Weighted clusters for the spin-1/2 J–Q model on the stacked kagome lattice, J = (1, 1), Q = 5

Spins 1/2 sit on the infinite stacked kagome lattice (identical layers directly above each other). Its 3D cell has three sites (A1 to A3), and A2(0,1,0) is A2 shifted by (0,1,0) cells. Each cell's nine bonds form two symmetry classes:
class 1, J₁ = 1: A1–A2, A1–A2(0,1,0), A1–A3, A1–A3(−1,1,0), A2–A3, A2–A3(−1,0,0) (in a layer, making sheets)
class 2, J₂ = 1: A1–A1(0,0,1), A2–A2(0,0,1), A3–A3(0,0,1) (between layers, making chains)
H = Σ J Sᵢ·Sⱼ − Q Σ R counts each bond once, with Q = 5 and ħ = 1. Each cell has a term R on the rings A1–A1(0,0,1)–A2(0,0,1)–A2, A1–A1(0,0,1)–A2(0,1,1)–A2(0,1,0), A1–A1(0,0,1)–A3(−1,1,1)–A3(−1,1,0), A1–A1(0,0,1)–A3(0,0,1)–A3, A2–A2(0,0,1)–A3(−1,0,1)–A3(−1,0,0) and A2–A2(0,0,1)–A3(0,0,1)–A3. On a ring 1–2–3–4, R = Π₁₂Π₃₄ + Π₁₄Π₂₃, with the singlet projector Πᵢⱼ = 1/4 − Sᵢ·Sⱼ. Bound the ground-state energy per site, e.

Bounds are rounded outwards (lower ones down, upper ones up). Unless stated otherwise, gaps and percentages come from the printed numbers.

Let c₁, c₂ be the means of ⟨S·S⟩ over each class and r that of ⟨R⟩ over the rings. Then e = 2c₁ + c₂ − 10r. One bond has S·S = −3/4, 1/4 at total spin 0, 1, with levels −0.75, 0.25. R lies between 0 and 3/2. Term by term, e ≥ −3 × 0.75 − 2 × 7.5 = −17.2500.

Any state bounds e from above. These repeat a unit along the given cell vectors, perhaps with commuting or disjoint gates on top, so that interval arithmetic can evaluate them on the infinite lattice.
optimized unit | repeated by | e ≤
six unentangled spins | (1,0,0) (0,1,1) (0,0,2) | −4.5833
one 12-site cluster | (1,0,0) (0,1,2) (0,1,−2) | −7.5264
one 12-site cluster joined by three 4-site gates | (1,0,0) (0,1,2) (0,1,−2) | −7.5265

For Anderson's cluster bound, spread one cell's total couplings, 6 for c₁, 3 for c₂ and −30 for r, over the matching terms in a cluster, to make an operator W. Averaged over its symmetry copies, ⟨W⟩ = 3e in the ground state, so e ≥ λ/3 for its lowest eigenvalue λ. The weights can be tuned, and other terms added with weights that cancel over equivalent places, since neither changes that average. These are six of 43 clusters tried with tuned weights, each the best trade-off of bound and simplicity in its size range, except IV, picked as a weaker contrast:
I, a square with two of its 14 neighbours: A1, A2, A2(0,0,1), A1(0,0,1), A3, A3(−1,1,0)
II, a square with two of its 14 neighbours and two further sites: A1, A2, A2(0,0,1), A1(0,0,1), A3, A3(0,0,1), A3(0,0,−1), A3(0,0,2)
III, a class-1 triangle with eight of its twelve neighbours: A1, A2, A3, A1(0,−1,0), A3(−1,0,0), A2(0,0,1), A2(0,0,−1), A1(0,0,1), A1(0,0,−1), A3(0,0,1), A3(0,0,−1)
IV, a square with six of its 14 neighbours and two further sites: A1, A2, A2(0,0,1), A1(0,0,1), A3, A3(0,0,1), A3(0,0,−1), A3(0,0,2), A1(0,0,−1), A2(0,0,−1), A1(0,0,2), A2(0,0,2)
V, A1 with its six neighbours and six further sites: A1, A2, A3, A2(0,1,0), A3(−1,1,0), A1(0,0,1), A1(0,0,−1), A2(0,0,1), A2(0,0,−1), A3(0,0,1), A3(0,0,−1), A2(0,1,1), A2(0,1,−1)
VI, a class-2 bond with its ten neighbours and four further sites: A1, A1(0,0,1), A2, A2(0,0,1), A3, A3(0,0,1), A2(0,1,0), A2(0,1,1), A3(−1,1,0), A3(−1,1,1), A1(0,0,−1), A1(0,0,2), A2(0,0,−1), A3(0,0,−1), A2(0,1,−1), A3(−1,1,−1)

The table has certified lower bounds on e, with the number of free weights in brackets. The gap is from a row's best bound to the best trial state's energy, relative to 6.2765, that state's depth below the infinite-temperature energy −1.25.
cluster | sites | bonds by class | equal weights | tuned weights | added pair terms | added four-site terms | gap | seconds
I | 6 | 5+2 | −15.9044 | −13.8385 (5) | −13.8273 (9) | −13.7937 (18) | 99.9% | 0.1
II | 8 | 6+5 | −13.7568 | −9.8589 (4) | −9.7792 (6) | −9.5830 (21) | 33% | 0.4
III | 11 | 12+6 | −9.6194 | −8.8821 (7) | −8.7302 (12) | −8.6750 (100) | 18% | 6
IV | 12 | 12+9 | −10.3689 | −9.3081 (3) | −9.3081 (4) | −9.3076 (34) | 28% | 1
V | 13 | 14+8 | −9.9444 | −8.6994 (15) | −8.5531 (38) | not run | 16% | 6
VI | 16 | 18+11 | −9.3791 | −8.5144 (12) | −8.4363 (29) | not run | 14% | 29
On VI, tuned weights close 47% of the gap from −9.3791 and added pair terms 4.2%. The 11 sites of III beat the 12 of IV by 0.6326.

Number the sites of VI from 1 to 16. Each row's terms share its weight evenly.
for | terms | equal weight | mean in a ground state of that W | tuned weight
c₁ | 1–3, 1–5, 1–7, 1–9 | 4/3 | −0.059 | 8.79
c₁ | 2–4, 2–6, 2–8, 2–10 | 4/3 | −0.030 | −2.2
c₁ | 3–5, 7–9 | 2/3 | −0.336 | 4.23
c₁ | 4–6, 8–10 | 2/3 | −0.543 | 0.69
c₁ | 11–13, 11–14, 11–15, 11–16 | 4/3 | −0.034 | −5.59
c₁ | 13–14, 15–16 | 2/3 | −0.526 | 0.08
c₂ | 1–2 | 3/11 | −0.434 | 8.52
c₂ | 1–11 | 3/11 | −0.468 | 5.96
c₂ | 2–12 | 3/11 | −0.484 | 5.05
c₂ | 3–4, 5–6, 7–8, 9–10 | 12/11 | −0.392 | −9.08
c₂ | 3–13, 5–14, 7–15, 9–16 | 12/11 | −0.412 | −7.45
r | 1–2–4–3, 1–2–6–5, 1–2–8–7, 1–2–10–9 | −10 | 0.692 | −17.22
r | 11–1–3–13, 11–1–5–14, 11–1–7–15, 11–1–9–16 | −10 | 0.734 | −14.4
r | 3–4–6–5, 7–8–10–9 | −5 | 1.140 | 0.99
r | 13–3–5–14, 15–7–9–16 | −5 | 1.164 | 0.63
Equal weights let r be 0.692 on 1–2–4–3 but 1.164 on the equivalent 13–3–5–14. Tuning gives these two terms the weights −4.3 and 0.32, and both means become 0.784 in a mixture of the tuned W's lowest states. For total Sᶻ = 0, 1, 2, 3, 4, W's lowest levels are −25.5442, −25.5423, −25.5423, −24.2417, −22.7079, and no other sector goes below the least of them. With these rounded weights, interval Cholesky factorization proves W ≥ −25.5443, so e ≥ −8.5148. The table's −8.5144 comes from a separate certificate, with the weights tuned to seven decimals.

That optimum still tells apart operators that the lattice makes equivalent. Added terms equalize the sets (a), (b) and (c) in turn, each the best of up to four tried, using eleven of the 17 further free weights.
set | added terms | mean just before its turn | weight
(a) | S·S on 1–4, 1–6, 1–8, 1–10 | 0.071 | −4.32
(a) | S·S on 1–13, 1–14, 1–15, 1–16 | 0.066 | −5.33
(a) | S·S on 2–3, 2–5, 2–7, 2–9 | 0.086 | 5.76
(a) | S·S on 3–6, 4–5, 7–10, 8–9 | 0.070 | −1.31
(a) | S·S on 3–11, 5–11, 7–11, 9–11 | 0.098 | 3.42
(a) | S·S on 3–14, 5–13, 7–16, 9–15 | 0.077 | −1.23
(a) | S·S on 4–12, 6–12, 8–12, 10–12 | 0.101 | 3.01
(b) | S·S on 1–12 | 0.177 | −0.5
(b) | S·S on 2–11 | 0.184 | 4.81
(b) | S·S on 4–13, 6–14, 8–15, 10–16 | 0.162 | −4.31
(c) | S·S on 2–13, 2–14, 2–15, 2–16 | −0.050 | 0.22
(c) | S·S on 3–12, 5–12, 7–12, 9–12 | −0.049 | 0.58
(c) | S·S on 4–11, 6–11, 8–11, 10–11 | −0.050 | 0.28
(c) | S·S on 4–14, 6–13, 8–16, 10–15 | −0.066 | −1.08
The 15 earlier weights are now 13.56, −2.63, 1.71, 0.46, −7.34, 0.24, 13.18, 11.19, 3, −12.37, −12, −16.28, −15.12, 0.84, 0.56. With this rounding, W ≥ −25.3481, so e ≥ −8.4494, a gain of 0.0654. With unrounded weights, the three steps bring 67%, 29% and 4% of the gain. The table's −8.4363 comes from a separate certificate, with all 29 free weights tuned to seven decimals.

The best lower bound is the table's entry for VI with added pair terms, whose certificate isn't printed. So −8.4363 ≤ e ≤ −7.5265, which is 2.9432 to 3.8530 below the unentangled state's −4.5833. Diagonalizing 18 sites with periods (1,0,2) (1,−1,−2) (0,1,−2) gives an uncertified −8.1347.
uncertified mean | optimum of cluster VI | best trial state | difference × coefficient in e
c₁ | −0.1061 | −0.0462 | 0.1198
c₂ | −0.4391 | −0.3756 | 0.0635
r | 0.7785 | 0.7059 | 0.7260
The last column adds up to 0.9093, which differs from cluster VI's gap of 0.9098 owing to rounding.

Retuning cluster V, without added terms, at other values of Q gives these bounds, beside its uncertified means:
Q | e ≥ | c₁ | c₂ | r
2 | −3.8972 | −0.13 | −0.44 | 0.80
3 | −5.4950 | −0.13 | −0.44 | 0.80
4 | −7.0964 | −0.12 | −0.44 | 0.80
6 | −10.3033 | −0.12 | −0.44 | 0.80
7 | −11.9076 | −0.12 | −0.44 | 0.80
9 | −15.1172 | −0.12 | −0.44 | 0.80
Used as a trial state at another Q, the original ground state has energy e + (−2r)(Q − 5), which can't be below that row's bound. Since e ≤ −7.5265, Q = 9 gives r ≤ (−15.1172 + 7.5265)/(−8) ≤ 0.949 and Q = 2 gives r ≥ (−3.8972 + 7.5265)/6 ≥ 0.604.